# A lower bound that keeps the on-site repulsion, by freezing one spin at a time: 6 electrons in 5 orbitals of silylamine

Silylamine (H₅NSi, SMILES N[SiH3]). Bond lengths in Å: N–H4 1.01; Si–H7 1.46. We keep 6 electrons in 5 atom-centred combinations of RHF/6-31G* orbitals, and freeze the other 20. They are 1 = sp(Si→H7), 2 = s(H7), 3 = sp(N), 4 = sp(N→H4), 5 = s(H4). Only the Coulomb integrals (pp|qq) and the larger exchange integrals (pq|pq) are kept, and the mean field of the others is included in h.

H = Σ h_pq E_pq + ½ Σ (pq|rs) (E_pq E_rs − δ_qr E_ps), where E_pq = a†_p↑ a_q↑ + a†_p↓ a_q↓. It is defined by these rounded integrals, in millihartree, with h_pq = h_qp and (pq|rs) = (qp|rs) = (rs|pq). Any others are zero.
h11 = −1643, h22 = −1718, h33 = −2585, h44 = −2899, h55 = −2033, h12 = −305, h13 = −50, h14 = −31, h15 = −14, h23 = 22, h24 = 11, h25 = −6, h34 = −46, h35 = −43, h45 = −438
(11|11) = 476, (11|22) = 398, (11|33) = 265, (11|44) = 261, (11|55) = 208, (22|22) = 781, (22|33) = 209, (22|44) = 206, (22|55) = 182, (33|33) = 646, (33|44) = 640, (33|55) = 382, (44|44) = 931, (44|55) = 528, (55|55) = 802
(34|34) = 59

Proved bounds are rounded outwards, gaps and percentages come from the printed bounds, and a number after “at most” is rounded up. Means, estimates and other approximate numbers below are rounded one at a time, so a list of them can miss its exact total in the last digit, and one that shows as zero may just be small.

The aim is to bound the lowest energy E of 6 electrons from below, by an argument whose matrices have only one row for each orbital. Write n1 = E_11, T12 = E_12 + E_21 and so on, and |A|² = A†A.

## A trial state

For an upper bound use a Gutzwiller state ψ. Start from the determinant with these molecular orbitals, given as unnormalized combinations of orbitals 1 to 5:
two electrons in each of (7, 10, 0, 0, 0), (1, −1, 25, 0, 0) and (1, −1, 0, 50, 38)
Expand it in occupations of the original orbitals, and multiply each term by g_p for every doubly occupied p, with g = (1, 0.7, 0.7, 0.8, 0.85).
Summing exactly over its 49 determinants gives, for the occupations and the main hops,
⟨n1⟩ ≈ 0.86, ⟨n2⟩ ≈ 1.15, ⟨n3⟩ ≈ 1.99, ⟨n4⟩ ≈ 1.20, ⟨n5⟩ ≈ 0.80, ⟨T12⟩ ≈ 1.94, ⟨T13⟩ ≈ 0.22, ⟨T34⟩ ≈ −0.01, ⟨T45⟩ ≈ 1.93
The one-electron part of H has the mean −15084.8 and the repulsion 5711.0, both rounded up, so E ≤ −9373.8.

## Dropping the fluctuations

Measure the charges from round values near their means, δn = n − (0.9, 1.1, 2, 1.2, 0.8), and let W = ½ Σ (pp|qq) δn_p δn_q, summed over all p and q. Each exchange integral contributes ½ (pq|pq)(T_pq² − n_p − n_q) to H. Centre its square in the same way, and let
X = 29.5 T34²
Then
H − W − X = −7732.865 − 5.2 n1 − 80.4 n2 − 103.5 n3 − 112.9 n4 − 7.4 n5 − 305 T12 − 50 T13 − 31 T14 − 14 T15 + 22 T23 + 11 T24 − 6 T25 − 46 T34 − 43 T35 − 438 T45
Call the matrix of this one-electron operator F. Its eigenvalues, rounded down and checked exactly, are −515.3, −348.3, −99.2, 270 and 383.1. The Coulomb matrix (pp|qq) is positive definite, so dropping W and X and filling the lowest levels gives Onsager's bound, E ≥ −7732.865 − 2·515.3 − 2·348.3 − 2·99.2 = −9658.465.

That is about 284.7 below the upper bound, and ⟨W⟩ in ψ accounts for 230.9 of it, because hopping keeps the charges fluctuating:
⟨δn1²⟩ ≈ 0.41, ⟨δn2²⟩ ≈ 0.41, ⟨δn3²⟩ ≈ 0.01, ⟨δn4²⟩ ≈ 0.39, ⟨δn5²⟩ ≈ 0.39

## How much on-site repulsion can be kept

The next argument can handle on-site terms ½ u_p δn_p², so take as much of them out of W as leaves the rest a sum of squares. Then Σ u_p c_p² can't exceed Σ (pp|qq) c_p c_q for any charges c that add up to zero. The tightest limits from moving one charge between two orbitals, along with the tightest for each orbital, are
u1 + u2 ≤ 461, u1 + u3 ≤ 592, u3 + u4 ≤ 297, u4 + u5 ≤ 677
W is smallest on a pattern of charges near c = (−1, 0, 3, −2, 0), which gives the limit u1 + 9 u3 + 4 u4 ≤ 1788.
Each unit of u_p gains about ½ ⟨δn_p²⟩, and the estimates here use unrounded values. Equal values can go up to about 121, for an estimated gain of 98. By this estimate, it is better to spend where the fluctuation is largest for its coefficient in these limits. Within the limits from every possible c, we maximize a weighted sum of the √(u_p + ū), where ū is the limit for equal values. We try weighting by the fluctuations, and then by how fast each u_p raises the next argument's bound, and keep the u with the higher bound. Tuning numerically gives
u = (92, 356, 0, 164, 420), with an estimated gain of 207.
The δn add up to zero, so eliminate δn5 from W′ = W − ½ Σ u_p δn_p² and complete the square in each of the others in turn. The weights are about 175, 4.2, 48 and 2.4, all positive, so W′ ≥ 0, and dropping it leaves a Hubbard model.

## Freezing one spin at a time

Let z_p = n_p − 1 and s_pσ = 2 a†_pσ a_pσ − 1, which is ±1. Then ½ u_p z_p² = Δ_p (1 + s_p↑ s_p↓), with Δ = u/4. Following Langer and Mattis, give half of this interaction to each spin. The up electrons then move in a potential ±Δ_p that the down electrons set:
K↑ = Σ M_pq (a†_p↑ a_q↑ − ½ δ_pq), with M_pq = f_pq + δ_pq Δ_p s_p↓,
and likewise for K↓. Off the diagonal, f = F. On it, f_pp = F_pp − u_p z̄_p − μ − v_p, where z̄ = z − δn is roughly the mean of z, and μ is a chemical potential, which is tuned, and usually puts zero between the filled and empty eigenvalues of f, or near a half-filled one. The terms v_p z_p are held back to cancel ones that the squares will produce, so v is adjusted to match those, both before and after the squares are rounded. Take
Δ = (23, 89, 0, 41, 105)
z̄ = (−0.1, 0.1, 1, 0.2, −0.2)
μ = −6
v = (3, −19, 0.5, −9.7, 18.6)
Then f has the diagonal (7, −91, −98, −130, 64). The constant gains tr F + Σ Δ + ½ Σ u z̄² + μ Σ z, and becomes −7732.865 − 309.4 + 258 + 13.92 − 6 = −7776.345. So
H ≥ K↑ + K↓ − 7776.345 + 3 z1 − 19 z2 + 0.5 z3 − 9.7 z4 + 18.6 z5

For two vectors χ and φ, let C = Σ χ_p a_p↑ and B = Σ (Mφ)_p a_p↑. The s_p↓ commute with every a_q↑, so B†B + BB† is just |Mφ|², and the terms with six fermion operators cancel between these two squares:
|wC + B|² + |wC† − B†|² = w² |χ|² + |Mφ|² + w ([C†, B] + [B†, C])
If the χ and φ run over dual bases, the commutators add up to 4K↑. Since s² = 1, |Mφ|² = φ·Qφ + 2 Σ Δ_p φ_p (fφ)_p s_p↓, where Q = f² + Δ². So, dividing by 4w and adding the two spins,
K↑ + K↓ ≥ −Σ (w |χ|² + φ·Qφ/w)/2 − Σ r_p z_p, with r_p = Δ_p Σ φ_p (fφ)_p/w,
where the unlabelled sums run over the basis, and each member has its own w > 0. Call the first sum the cost. The lower triangle of Q, rounded, is
1: 97260
2: 24263, 109868
3: −132, 10844, 16553
4: 8890, 8640, 31114, 213623
5: 16564, −1332, 22178, 31254, 209046

## Choosing the basis

The simplest choice makes χ = φ each orbital in turn, with w = √Q_pp. The cost is then about 312 + 331 + 129 + 462 + 457 = 1691, which would give about −9467 if the terms in z still cancelled. That wastes the off-diagonal part of Q. Replacing the basis vector φ⁽ᵏ⁾ by φ⁽ᵏ⁾ − x φ⁽ʲ⁾, and χ⁽ʲ⁾ by χ⁽ʲ⁾ + x χ⁽ᵏ⁾, keeps the bases dual. To second order it is best at x = Q_jk/(w_j (w_j + w_k)), where it gains Q_jk²/(2 w_j w_k (w_j + w_k)). These are the pairs with a Q_jk that is not rounded to zero, or the twelve largest if there are more, worked out from the unrounded Q.

| j, k | x | estimated gain |
| --- | --- | --- |
| 1, 2 | 0.12 | 4.4 |
| 1, 3 | 0.00 | 0.0 |
| 1, 4 | 0.04 | 0.4 |
| 1, 5 | 0.07 | 1.3 |
| 2, 3 | 0.07 | 3.0 |
| 2, 4 | 0.03 | 0.3 |
| 2, 5 | −0.01 | 0.0 |
| 3, 4 | 0.41 | 13.8 |
| 3, 5 | 0.29 | 7.1 |
| 4, 5 | 0.07 | 2.5 |

No basis can bring the cost below the trace of √Q, which is about 1657. That is reached when Σ w χχᵀ = √Q, so take the χ from completing squares in √Q, which to first order gives the x above. We choose the basis before the last adjustment of v, and so with a Q slightly different from the one shown. The dual vectors φ form a triangular matrix. Round it to one decimal, move entries below its diagonal by 0.1 where that lowers the cost, and drop those that gain almost nothing. The χ are then the exact duals of the φ, and are shown rounded. Each w is near √(φ·Qφ/|χ|²), and each cost (w |χ|² + φ·Qφ/w)/2 is rounded up.

| φ | χ | φ·Qφ | w | cost |
| --- | --- | --- | --- | --- |
| (1, 0, 0, 0, 0) | (1, 0.1, 0.01, 0.005, 0.103) | 97260 | 309 | 315.1 |
| (−0.1, 1, 0, 0, 0) | (0, 1, 0.1, 0.05, 0.03) | 105988 | 323 | 327.8 |
| (0, −0.1, 1, 0, 0) | (0, 0, 1, 0.5, 0.3) | 15483 | 107 | 144.1 |
| (0, 0, −0.5, 1, 0) | (0, 0, 0, 1, 0) | 186647 | 432 | 432.1 |
| (−0.1, 0, −0.3, 0, 1) | (0, 0, 0, 0, 1) | 194881 | 441 | 441.5 |

They give r ≈ (2.7, −19.3, 0.0, −10.2, 18.6). Since |z_p| ≤ 1, what is left of Σ (v_p − r_p) z_p is at least −1.6. Hence
E ≥ −7776.345 − 315.1 − 327.8 − 144.1 − 432.1 − 441.5 − 1.6 = −9438.545
which closes 77% of the gap between Onsager's bound and the upper bound.

## Where the slack is

The lower bound is at most 64.8 below the upper bound. Evaluating each nonnegative part in ψ shows where that slack lies.

| part | slack |
| --- | --- |
| W′, the repulsion that was dropped | 24.3 |
| X, the exchange squares | 23.8 |
| the squares of the first row | 2.5 |
| the squares of the second row | 4.0 |
| the squares of the third row | 3.0 |
| the squares of the fourth row | 2.3 |
| the squares of the fifth row | 2.4 |
| rounding, and the leftover terms in z | 2.5 |

## Result

So, rounding outwards, −9438.6 ≤ E ≤ −9373.8 is proved for this Hamiltonian. The window is 64.8 millihartree wide. Diagonalizing in floating point gives E ≈ −9374.5, which isn't part of the proof.

# The same method for 6 electrons in 5 orbitals of silylamine with its N–H4 bond stretched to 1.15 Å

Silylamine (H₅NSi, SMILES N[SiH3]), with its N–H4 bond stretched from 1.01 to 1.15 Å. Bond lengths in Å: Si–H7 1.46. We keep 6 electrons in 5 atom-centred combinations of RHF/6-31G* orbitals, and freeze the other 20. They are 1 = sp(Si→H7), 2 = s(H7), 3 = sp(N), 4 = sp(N→H4), 5 = s(H4). Only the Coulomb integrals (pp|qq) and the larger exchange integrals (pq|pq) are kept, and the mean field of the others is included in h.

H = Σ h_pq E_pq + ½ Σ (pq|rs) (E_pq E_rs − δ_qr E_ps), where E_pq = a†_p↑ a_q↑ + a†_p↓ a_q↓. It is defined by these rounded integrals, in millihartree, with h_pq = h_qp and (pq|rs) = (qp|rs) = (rs|pq). Any others are zero.
h11 = −1635, h22 = −1714, h33 = −2560, h44 = −2790, h55 = −1973, h12 = −305, h13 = −52, h14 = −29, h15 = −11, h23 = 23, h24 = 12, h25 = −4, h34 = −48, h35 = −46, h45 = −341
(11|11) = 476, (11|22) = 398, (11|33) = 264, (11|44) = 260, (11|55) = 202, (22|22) = 781, (22|33) = 209, (22|44) = 206, (22|55) = 179, (33|33) = 653, (33|44) = 628, (33|55) = 358, (44|44) = 877, (44|55) = 480, (55|55) = 774
(34|34) = 55

The aim is to bound the lowest energy E of 6 electrons from below, by an argument whose matrices have only one row for each orbital.

## A trial state

For an upper bound use a Gutzwiller state ψ. Start from the determinant with these molecular orbitals, given as unnormalized combinations of orbitals 1 to 5:
two electrons in each of (7, 10, 0, 0, 0), (3, −2, 50, 0, 0) and (1, −1, 0, 50, 38)
Expand it in occupations of the original orbitals, and multiply each term by g_p for every doubly occupied p, with g = (1, 0.7, 0.85, 0.75, 0.8).
Summing exactly over its 49 determinants gives, for the occupations and the main hops,
⟨n1⟩ ≈ 0.86, ⟨n2⟩ ≈ 1.15, ⟨n3⟩ ≈ 1.99, ⟨n4⟩ ≈ 1.18, ⟨n5⟩ ≈ 0.82, ⟨T12⟩ ≈ 1.94, ⟨T13⟩ ≈ 0.24, ⟨T34⟩ ≈ −0.01, ⟨T35⟩ ≈ 0.00, ⟨T45⟩ ≈ 1.91
The one-electron part of H has the mean −14638.9 and the repulsion 5577.9, both rounded up, so E ≤ −9061.0.

## Dropping the fluctuations

Measure the charges from round values near their means, δn = n − (0.9, 1.1, 2, 1.2, 0.8), and let W = ½ Σ (pp|qq) δn_p δn_q, summed over all p and q. Each exchange integral contributes ½ (pq|pq)(T_pq² − n_p − n_q) to H. Centre its square in the same way, and let
X = 27.5 T34²
Then
H − W − X = −7575.905 − 5.2 n1 − 78.8 n2 − 100.5 n3 − 103 n4 − 70.1 n5 − 305 T12 − 52 T13 − 29 T14 − 11 T15 + 23 T23 + 12 T24 − 4 T25 − 48 T34 − 46 T35 − 341 T45
Its eigenvalues, rounded down and checked exactly, are −446, −346.8, −93.3, 245.3 and 282.8. The Coulomb matrix (pp|qq) is positive definite, so dropping W and X and filling the lowest levels gives Onsager's bound, E ≥ −7575.905 − 2·446 − 2·346.8 − 2·93.3 = −9348.105.

That is about 287.1 below the upper bound, and ⟨W⟩ in ψ accounts for 225.6 of it, because hopping keeps the charges fluctuating:
⟨δn1²⟩ ≈ 0.41, ⟨δn2²⟩ ≈ 0.41, ⟨δn3²⟩ ≈ 0.01, ⟨δn4²⟩ ≈ 0.37, ⟨δn5²⟩ ≈ 0.37

## How much on-site repulsion can be kept

The next argument can handle on-site terms ½ u_p δn_p², so take as much of them out of W as leaves the rest a sum of squares. Then Σ u_p c_p² can't exceed Σ (pp|qq) c_p c_q for any charges c that add up to zero. The tightest limits from moving one charge between two orbitals, along with the tightest for each orbital, are
u1 + u2 ≤ 461, u1 + u3 ≤ 601, u3 + u4 ≤ 274, u4 + u5 ≤ 691
W is smallest on a pattern of charges near c = (−3, 1, 6, −5, 1), which gives the limit 9 u1 + u2 + 36 u3 + 25 u4 + u5 ≤ 8590.
Equal values can go up to about 118, for an estimated gain of 93. Tuning numerically gives
u = (96, 352, 0, 156, 436), with an estimated gain of 201.
The δn add up to zero, so eliminate δn5 from W′ = W − ½ Σ u_p δn_p² and complete the square in each of the others in turn. The weights are about 157, 3.8, 43 and 2.2, all positive, so W′ ≥ 0, and dropping it leaves a Hubbard model.

## Freezing one spin at a time

Take
Δ = (24, 88, 0, 39, 109)
z̄ = (−0.1, 0.1, 1, 0.2, −0.2)
μ = −14
v = (3.4, −17, 0.5, −7.2, 21.1)
Then f has the diagonal (15, −83, −87, −113, 10). The constant gains tr F + Σ Δ + ½ Σ u z̄² + μ Σ z, and becomes −7575.905 − 357.6 + 260 + 14.08 − 14 = −7673.425. So
H ≥ K↑ + K↓ − 7673.425 + 3.4 z1 − 17 z2 + 0.5 z3 − 7.2 z4 + 21.1 z5

The lower triangle of Q, rounded, is
1: 97492
2: 19240, 108347
3: −1373, 11558, 15222
4: 5429, 6753, 27070, 133860
5: 13226, −1503, 20390, 37602, 130515

## Choosing the basis

The simplest choice makes χ = φ each orbital in turn, with w = √Q_pp. The cost is then about 312 + 329 + 123 + 366 + 361 = 1491, which would give about −9164 if the terms in z still cancelled. That wastes the off-diagonal part of Q. These are the pairs with a Q_jk that is not rounded to zero, or the twelve largest if there are more, worked out from the unrounded Q.

| j, k | x | estimated gain |
| --- | --- | --- |
| 1, 2 | 0.10 | 2.8 |
| 1, 3 | −0.01 | 0.1 |
| 1, 4 | 0.03 | 0.2 |
| 1, 5 | 0.06 | 1.2 |
| 2, 3 | 0.08 | 3.6 |
| 2, 4 | 0.03 | 0.3 |
| 2, 5 | −0.01 | 0.0 |
| 3, 4 | 0.45 | 16.6 |
| 3, 5 | 0.34 | 9.6 |
| 4, 5 | 0.14 | 7.4 |

No basis can bring the cost below the trace of √Q, which is about 1449. That is reached when Σ w χχᵀ = √Q, so take the χ from completing squares in √Q, which to first order gives the x above.

| φ | χ | φ·Qφ | w | cost |
| --- | --- | --- | --- | --- |
| (1, 0, 0, 0, 0) | (1, 0.1, 0.01, 0.005, 0.0945) | 97492 | 309 | 315.2 |
| (−0.1, 1, 0, 0, 0) | (0, 1, 0.1, 0.05, −0.055) | 105474 | 322 | 327.3 |
| (0, −0.1, 1, 0, 0) | (0, 0, 1, 0.5, 0.45) | 13994 | 98 | 142.6 |
| (0, 0, −0.5, 1, 0) | (0, 0, 0, 1, 0.1) | 110596 | 331 | 334.3 |
| (−0.1, 0.1, −0.4, −0.1, 1) | (0, 0, 0, 0, 1) | 110289 | 332 | 332.1 |

They give r ≈ (3.589, −16.952, 0.000, −6.887, 20.749). Since |z_p| ≤ 1, what is left of Σ (v_p − r_p) z_p is at least −1.5. Hence
E ≥ −7673.425 − 315.2 − 327.3 − 142.6 − 334.3 − 332.1 − 1.5 = −9126.425
which closes 77% of the gap between Onsager's bound and the upper bound.

## Where the slack is

The lower bound is at most 65.5 below the upper bound.

| part | slack |
| --- | --- |
| W′, the repulsion that was dropped | 24.7 |
| X, the exchange squares | 22.6 |
| the squares of the first row | 2.2 |
| the squares of the second row | 3.5 |
| the squares of the third row | 4.2 |
| the squares of the fourth row | 3.5 |
| the squares of the fifth row | 2.6 |
| rounding, and the leftover terms in z | 2.0 |
| rounding of the total and of the rows above | 0.2 |

## Result

So, rounding outwards, −9126.5 ≤ E ≤ −9061.0 is proved for this Hamiltonian. The window is 65.5 millihartree wide. Diagonalizing in floating point gives E ≈ −9061.9, which isn't part of the proof.

# The same method for 6 electrons in 5 orbitals of silylamine with its N–H4 bond stretched to 1.55 Å

Silylamine (H₅NSi, SMILES N[SiH3]), with its N–H4 bond stretched from 1.01 to 1.55 Å. Bond lengths in Å: Si–H7 1.46. We keep 6 electrons in 5 atom-centred combinations of RHF/6-31G* orbitals, and freeze the other 20. They are 1 = sp(Si→H7), 2 = s(H7), 3 = sp(N), 4 = sp(N→H4), 5 = s(H4). Only the Coulomb integrals (pp|qq) and the larger exchange integrals (pq|pq) are kept, and the mean field of the others is included in h.

H = Σ h_pq E_pq + ½ Σ (pq|rs) (E_pq E_rs − δ_qr E_ps), where E_pq = a†_p↑ a_q↑ + a†_p↓ a_q↓. It is defined by these rounded integrals, in millihartree, with h_pq = h_qp and (pq|rs) = (qp|rs) = (rs|pq). Any others are zero.
h11 = −1615, h22 = −1703, h33 = −2514, h44 = −2562, h55 = −1783, h12 = −305, h13 = −57, h14 = −23, h15 = −7, h23 = 24, h24 = 14, h25 = 2, h34 = −38, h35 = −40, h45 = −179
(11|11) = 477, (11|22) = 398, (11|33) = 263, (11|44) = 260, (11|55) = 186, (22|22) = 782, (22|33) = 210, (22|44) = 205, (22|55) = 169, (33|33) = 676, (33|44) = 607, (33|55) = 302, (44|44) = 759, (44|55) = 374, (55|55) = 698
(34|34) = 51

The aim is to bound the lowest energy E of 6 electrons from below, by an argument whose matrices have only one row for each orbital.

## A trial state

For an upper bound use a Gutzwiller state ψ. Start from the determinant with these molecular orbitals, given as unnormalized combinations of orbitals 1 to 5:
two electrons in each of (18, 25, 0, 0, 0), (3, −2, 50, 0, 0) and (1, −1, 0, 50, 42)
Expand it in occupations of the original orbitals, and multiply each term by g_p for every doubly occupied p, with g = (1, 0.7, 0.8, 0.6, 0.65).
Summing exactly over its 49 determinants gives, for the occupations and the main hops,
⟨n1⟩ ≈ 0.89, ⟨n2⟩ ≈ 1.13, ⟨n3⟩ ≈ 1.99, ⟨n4⟩ ≈ 1.07, ⟨n5⟩ ≈ 0.92, ⟨T12⟩ ≈ 1.94, ⟨T13⟩ ≈ 0.25, ⟨T34⟩ ≈ −0.01, ⟨T45⟩ ≈ 1.79
The one-electron part of H has the mean −13682.1 and the repulsion 5223.6, both rounded up, so E ≤ −8458.5.

## Dropping the fluctuations

Measure the charges from round values near their means, δn = n − (0.9, 1.1, 2, 1.1, 0.9), and let W = ½ Σ (pp|qq) δn_p δn_q, summed over all p and q. Each exchange integral contributes ½ (pq|pq)(T_pq² − n_p − n_q) to H. Centre its square in the same way, and let
X = 25.5 T34²
Then
H − W − X = −7162.28 − 7 n1 − 78 n2 − 118.3 n3 − 122 n4 − 135.1 n5 − 305 T12 − 57 T13 − 23 T14 − 7 T15 + 24 T23 + 14 T24 + 2 T25 − 38 T34 − 40 T35 − 179 T45
Its eigenvalues, rounded down and checked exactly, are −354.8, −321.1, −108.9, 49.6 and 274.6. The Coulomb matrix (pp|qq) is positive definite, so dropping W and X and filling the lowest levels gives Onsager's bound, E ≥ −7162.28 − 2·354.8 − 2·321.1 − 2·108.9 = −8731.88.

That is about 273.4 below the upper bound, and ⟨W⟩ in ψ accounts for 199.2 of it, because hopping keeps the charges fluctuating:
⟨δn1²⟩ ≈ 0.41, ⟨δn2²⟩ ≈ 0.41, ⟨δn3²⟩ ≈ 0.01, ⟨δn4²⟩ ≈ 0.28, ⟨δn5²⟩ ≈ 0.28

## How much on-site repulsion can be kept

The next argument can handle on-site terms ½ u_p δn_p², so take as much of them out of W as leaves the rest a sum of squares. Then Σ u_p c_p² can't exceed Σ (pp|qq) c_p c_q for any charges c that add up to zero. The tightest limits from moving one charge between two orbitals, along with the tightest for each orbital, are
u1 + u2 ≤ 463, u1 + u3 ≤ 627, u3 + u4 ≤ 221, u4 + u5 ≤ 709
Equal values can go up to about 105, for an estimated gain of 74. Tuning numerically gives
u = (116, 328, 0, 124, 472), with an estimated gain of 175.
With these values, the rest of W is smallest on a pattern of charges near c = (4, −3, 0, 0, −1), which gives the limit 16 u1 + 9 u2 + u5 ≤ 5342.
The δn add up to zero, so eliminate δn5 from W′ = W − ½ Σ u_p δn_p² and complete the square in each of the others in turn. The weights are about 108, 2.7, 28 and 2.2, all positive, so W′ ≥ 0, and dropping it leaves a Hubbard model.

## Freezing one spin at a time

Take
Δ = (29, 82, 0, 31, 118)
z̄ = (−0.1, 0.1, 1, 0.1, −0.1)
μ = −63
v = (3.6, −19.8, −0.3, −5.4, 3.1)
Then f has the diagonal (64, −28, −55, −66, −28). The constant gains tr F + Σ Δ + ½ Σ u z̄² + μ Σ z, and becomes −7162.28 − 460.4 + 260 + 5.2 − 63 = −7420.48. So
H ≥ K↑ + K↓ − 7420.48 + 3.6 z1 − 19.8 z2 − 0.3 z3 − 5.4 z4 + 3.1 z5

The lower triangle of Q, rounded, is
1: 101789
2: −12684, 101309
3: −6679, 14781, 9894
4: −805, 4429, 13405, 39527
5: 5535, −1443, 10569, 18535, 48402

## Choosing the basis

The simplest choice makes χ = φ each orbital in turn, with w = √Q_pp. The cost is then about 319 + 318 + 99 + 199 + 220 = 1155, which would give about −8575 if the terms in z still cancelled. That wastes the off-diagonal part of Q. These are the pairs with a Q_jk that is not rounded to zero, or the twelve largest if there are more, worked out from the unrounded Q.

| j, k | x | estimated gain |
| --- | --- | --- |
| 1, 2 | −0.06 | 1.2 |
| 1, 3 | −0.05 | 1.7 |
| 1, 4 | 0.00 | 0.0 |
| 1, 5 | 0.03 | 0.4 |
| 2, 3 | 0.11 | 8.3 |
| 2, 4 | 0.03 | 0.3 |
| 2, 5 | −0.01 | 0.0 |
| 3, 4 | 0.45 | 15.2 |
| 3, 5 | 0.33 | 8.0 |
| 4, 5 | 0.22 | 9.4 |

No basis can bring the cost below the trace of √Q, which is about 1107. That is reached when Σ w χχᵀ = √Q, so take the χ from completing squares in √Q, which to first order gives the x above.

| φ | χ | φ·Qφ | w | cost |
| --- | --- | --- | --- | --- |
| (1, 0, 0, 0, 0) | (1, −0.1, −0.01, 0, 0.01) | 101789 | 318 | 320.7 |
| (0.1, 1, 0, 0, 0) | (0, 1, 0.1, −0.03, −0.063) | 99790 | 314 | 318.3 |
| (0, −0.1, 1, 0, 0) | (0, 0, 1, 0.7, 0.47) | 7951 | 68 | 116.7 |
| (0, 0.1, −0.7, 1, 0) | (0, 0, 0, 1, 0.1) | 25438 | 159 | 160.3 |
| (0, 0.1, −0.4, −0.1, 1) | (0, 0, 0, 0, 1) | 38744 | 197 | 196.9 |

They give r ≈ (3.08, −19.29, 0.00, −4.96, 3.65). Since |z_p| ≤ 1, what is left of Σ (v_p − r_p) z_p is at least −2.4. Hence
E ≥ −7420.48 − 320.7 − 318.3 − 116.7 − 160.3 − 196.9 − 2.4 = −8535.78
which closes 72% of the gap between Onsager's bound and the upper bound.

## Where the slack is

The lower bound is at most 77.3 below the upper bound.

| part | slack |
| --- | --- |
| W′, the repulsion that was dropped | 24.2 |
| X, the exchange squares | 23.6 |
| the squares of the first row | 2.2 |
| the squares of the second row | 2.7 |
| the squares of the third row | 10.1 |
| the squares of the fourth row | 6.2 |
| the squares of the fifth row | 6.0 |
| rounding, and the leftover terms in z | 2.2 |
| rounding of the total and of the rows above | 0.1 |

## Result

So, rounding outwards, −8535.8 ≤ E ≤ −8458.5 is proved for this Hamiltonian. The window is 77.3 millihartree wide. Diagonalizing in floating point gives E ≈ −8459.8, which isn't part of the proof.